The ground state's angular momentum in a quantum ring in a uniform field

The Hamiltonian H = (−i∇ − A)² + 4r² acts on the continuum ring 1/3 < r < 1, with ψ = 0 at r = 1/3 and ψ = 0 at r = 1. The field is B = 4, in the hole too, plus a line of 0.25 flux quanta at the centre, so A_φ = 0.25/r + 2r. Which angular factor e^(imφ) has the lowest level E, and what is E?

Bounds are rounded outwards (lower ones down, upper ones up). Gaps come from the printed numbers.

The enclosed flux is Φ = 0.25 + 2r² quanta, and sector m has the potential (m − Φ)²/r² + 4r². Since 17/36 ≤ Φ ≤ 2.25, any m < 0 or m > 3 has a higher potential everywhere than the nearer of those two, and can't be lowest. Put r = 1/3 + (2/3)x and call the radial function f(x). For f > 0 obeying the boundary conditions, a sector's lowest level lies within the range of Hf/f (Barta). When its numerator and denominator are expanded in x^j(1 − x)^(n − j), with n the larger degree, Hf/f is a weighted mean of the ratios of their coefficients. Numerical solutions suggest separating the sectors at 25.

m = 1: Hf = [−(324 + 1296x + 1296x²)f″ − (648 + 1296x)f′ + (425 − 704x + 1344x² + 4096x³ + 2048x⁴)f]/(144 + 576x + 576x²).
  f = x(1 − x)(11 − 3x² − 8x³ + 8x⁴ − 2x⁵), f′ = 11 − 22x − 9x² − 20x³ + 80x⁴ − 60x⁵ + 14x⁶,
  Hf/f = (39019 + 132224x + 175509x² − 59912x³ − 194088x⁴ + 97486x⁵ − 26752x⁶ + 13696x⁷ + 8192x⁸ − 4096x⁹)/(1584 + 6336x + 5904x² − 2880x³ − 5184x⁴ − 288x⁵ + 3456x⁶ − 1152x⁷).
The ratios are 39019/1584 ≈ 24.63, 483395/20592 ≈ 23.47, 2637985/113616 ≈ 23.22, 8148519/348912 ≈ 23.35, 15453067/655920 ≈ 23.56, 18543255/780336 ≈ 23.76, 14049027/587376 ≈ 23.92, 6471441/270864 ≈ 23.89, 1652886/69984 ≈ 23.62, 181278/7776 ≈ 23.31, all below 25.

m = 0: Hf = [−(324 + 1296x + 1296x²)f″ − (648 + 1296x)f′ + (353 + 1600x + 3648x² + 4096x³ + 2048x⁴)f]/(144 + 576x + 576x²).
  f = x(1 − x)(17 − 12x² + 4x³), f′ = 17 − 34x − 36x² + 64x³ − 20x⁴,
  Hf/f = (73393 + 237152x + 143316x² − 77756x³ − 2560x⁴ − 34560x⁵ − 8192x⁶ + 8192x⁷)/(2448 + 9792x + 8064x² − 6336x³ − 4608x⁴ + 2304x⁵).
The ratios are 73393/2448 ≈ 29.98, 750903/26928 ≈ 27.89, 3107481/118224 ≈ 26.28, 6764859/266544 ≈ 25.38, 8431371/332208 ≈ 25.38, 6022917/229392 ≈ 26.26, 2257227/81648 ≈ 27.65, 338985/11664 ≈ 29.06, all above 25.

m = 2: Hf = [−(324 + 1296x + 1296x²)f″ − (648 + 1296x)f′ + (3089 − 3008x − 960x² + 4096x³ + 2048x⁴)f]/(144 + 576x + 576x²).
  f = x(1 − x)(19 + 18x² − 75x³ + 98x⁴ − 77x⁵ + 37x⁶ − 8x⁷), f′ = 19 − 38x + 54x² − 372x³ + 865x⁴ − 1050x⁵ + 798x⁶ − 360x⁷ + 72x⁸,
  Hf/f = (72947 + 242224x + 693138x² − 967451x³ + 118386x⁴ + 1440451x⁵ − 2118027x⁶ + 1025528x⁷ − 126144x⁸ + 1536x⁹ + 43008x¹⁰ − 16384x¹¹)/(2736 + 10944x + 13536x² − 432x³ − 18720x⁴ + 2160x⁵ + 17424x⁶ − 24192x⁷ + 16704x⁸ − 4608x⁹).
The ratios are 72947/2736 ≈ 26.66, 1044641/41040 ≈ 25.45, 7127463/273456 ≈ 26.06, 28207126/1065312 ≈ 26.48, 70471136/2681280 ≈ 26.28, 117972671/4558320 ≈ 25.88, 136910879/5340528 ≈ 25.64, 110739036/4316544 ≈ 25.65, 60897699/2359728 ≈ 25.81, 21465378/832032 ≈ 25.80, 4374324/171072 ≈ 25.57, 409212/15552 ≈ 26.31, all above 25.

m = 3: Hf = [−(324 + 1296x + 1296x²)f″ − (648 + 1296x)f′ + (8345 − 5312x − 3264x² + 4096x³ + 2048x⁴)f]/(144 + 576x + 576x²).
  f = x(1 − x)(5 − 2x²), f′ = 5 − 10x − 6x² + 8x³,
  Hf/f = (58573 + 27872x + 8462x² + 31104x³ + 16768x⁴ − 8192x⁵ − 4096x⁶)/(720 + 2880x + 2592x² − 1152x³ − 1152x⁴).
The ratios are 58573/720 ≈ 81.35, 379310/7200 ≈ 52.68, 1026417/27792 ≈ 36.93, 1515132/52416 ≈ 28.91, 1318167/50544 ≈ 26.08, 643302/23328 ≈ 27.58, 130491/3888 ≈ 33.56, all above 25.

So the ground state has m = 1. Polynomials fitted to flatten Hf/f about the numerical energies, checked exactly, for it and for m = 2, which lies about 2.24 higher:
degree | E ≥ | E ≤ | m = 2 level ≥ | ≤ | E's gap/splitting | seconds
4 | 22 | 35 | 24 | 45 | 5.8 | 0.009
6 | 22.7 | 24.8 | 23.5 | 28.9 | 0.94 | 0.01
8 | 23.57 | 23.73 | 25.57 | 26.25 | 0.071 | 0.02
11 | 23.6435 | 23.6493 | 25.873 | 25.903 | 0.0026 | 0.03
15 | 23.646323 | 23.646374 | 25.88764 | 25.88797 | 2.3e-5 | 0.06
20 | 23.64634852 | 23.64634864 | 25.88779861 | 25.88779952 | 5.4e-8 | 0.1

The candidate sectors' lowest levels are about 26.377 (m = 0), 23.646 (m = 1), 25.888 (m = 2) and 32.705 (m = 3). The commutator bound H ≥ B + 4r² gives only 40/9.

The lowest sector as B is scaled, with the flux line fixed:
factor | m | lower | upper
0.3 | 0 | 24.0264 | 24.0266
0.55 | 1 | 23.7260 | 23.7261
0.85 | 1 | 23.5916 | 23.5917
1 | 1 | 23.6463 | 23.6464
1.1 | 1 | 23.7276 | 23.7277
So E is lower at factor 0.55 than at 0.3, although the field is stronger.